Free energy of the spin-½ XXZ model on the deltoidal trihexagonal lattice at T = 5

The infinite deltoidal trihexagonal lattice has sites A to F in each cell (x,y). The bonds are A–B, A–C, A–F(0,−1), B–D(−1,0), B–E, B–E(0,−1), C–D, C–E, C–E(1,−1), D–F, E–F, E–F(−1,0) and their translates, where a bare letter means cell 0. Each site has Pauli matrices X, Y, Z, and H is the sum of −XᵢXⱼ − YᵢYⱼ + 2 ZᵢZⱼ over bonds. Bound f = −T ln tr e^(−H/T) per site.

Bounds are rounded outwards (lower ones down, upper ones up). Gaps and their scale Δ come from the printed numbers, and Δ is rounded up.

Cover the lattice with copies of a tile of N sites. The product of their Gibbs states gives Nf ≤ −T ln tr e^(−H_tile/T) + ⟨cut bonds⟩ (Gibbs–Bogoliubov). For a lower bound, put bonds related by H's symmetries in one class, and divide each coupling in the tile by the share of its class that the tiles keep. H is then the mean of that tiling's symmetric images, and as f is concave in H, Nf is at least the scaled tile's free energy.

The tile 1 = A, 2 = B, 3 = C, 4 = D, 5 = E, 6 = F has the trace e^(3.47) + e^(3.12) + 2e^(2.21) + e^(1.78) + 2e^(1.63) + … ≈ 159.96, and the cut bonds average zero, so f ≤ −4.2291. Scaling 1–2, 1–3, 3–4, 4–6 by 3/2 and 2–5, 3–5, 5–6 by 2 makes the trace e^(5.90) + e^(5.35) + 2e^(3.89) + e^(3.14) + 2e^(3.08) + … ≈ 868.3, so f ≥ −5.6388.

These are the bounds from the most compact tiles found, with times that leave out that search.
N | bonds kept | f ≥ | f ≤ | time
6 | 7 of 12 | −5.6388 | −4.2291 | 0.03 s
12 | 16 of 24 | −5.3687 | −4.3298 | 3 s

Now order the sites by y, then x, then letter. Give each a shield, a few earlier sites, and let h be its bonds to earlier sites. By strong subadditivity, f is at least the mean over sites of ⟨h⟩ − T[S(site and shield) − S(shield)]. Each term alone is at least −T ln λmax(R), where R is e^(−h/T) traced over the site.
A has the earlier neighbour F(0,−1), and R = 2.283. Its shield then grows by E(1,−1), D(−1,0), E(0,−1), F(−1,0).
B has the earlier neighbours A, D(−1,0), E(0,−1), and R has eigenvalues 2.283 (×4), 2.974 (×2), 4.138 (×2). Its shield then grows by F(−1,0), E(1,−1).
C has the earlier neighbours A, E(1,−1), and R has eigenvalues 2.000, 2.438, 2.959 (×2). Its shield then grows by F(−1,0), B, F(1,−1).
D has the earlier neighbour C, and R = 2.283. Its shield then grows by E(1,−1), F(−1,0), B, F(1,−1).
E has the earlier neighbours C, B, F(−1,0), and R has eigenvalues 2.283 (×4), 2.974 (×2), 4.138 (×2). Its shield then grows by D, E(−1,0).
F has the earlier neighbours E, D, and R has eigenvalues 2.000, 2.438, 2.959 (×2). Its shield then grows by E(2,−1), E(1,−1), F(1,−1).
So −(5/6) ln(2.283 × 4.138 × 2.959 × 2.283 × 4.138 × 2.959) gives f ≥ −5.56. The Markov entropy decomposition instead minimizes that mean over density matrices that agree wherever their images under H's symmetries overlap, with shields grown to k sites. Its gap to the best tiling's f ≤ −4.3298 is given relative to Δ = 1.42, the most that the best lower bound lets f lie below −T ln 2.
k | unknown averages | f ≥ | gap/Δ | time
1 | 28 | −5.3027 | 69% | 0.4 s
2 | 28 | −5.1111 | 55% | 0.4 s
3 | 82 | −5.0153 | 48% | 0.5 s
4 | 303 | −4.9058 | 41% | 1 s
5 | 1299 | −4.8770 | 39% | 10 s

These are some uncertified averages in the density matrices that attain those bounds.
average | k = 1 | k = 2 | k = 5
⟨XX⟩ on A, B | 0.245 | 0.247 | 0.221
⟨ZZ⟩ on A, B | −0.610 | −0.556 | −0.532
⟨XX⟩ on B, E | 0.243 | 0.245 | 0.205
⟨ZZ⟩ on B, E | −0.624 | −0.612 | −0.562
⟨ZZ⟩ on A, E(1,−1) | 0.769 | 0.479 | 0.418
⟨ZZ⟩ on A, D(−1,0) | 0.746 | 0.640 | 0.340
⟨ZZ⟩ on C, B | 0.759 | 0.748 | 0.428
⟨ZZ⟩ on C, F(−1,0) | 0.759 | 0.748 | 0.405

With translations as the only lattice symmetry, k = 3 gives −5.1249. For comparison, the high-temperature series −T ln 2 − 6T⁻¹ − 4T⁻² + (9/2)T⁻³ is no bound. It is set beside the bounds on f here.
T | k = 3 ≥ | tiles ≤ | series
20 | −14.200 | −14.069 | −14.172
10 | −7.644 | −7.354 | −7.567
5 | −5.016 | −4.329 | −4.790
5/2 | −4.569 | −3.328 | −4.485
5/4 | −4.640 | −3.151 | −5.922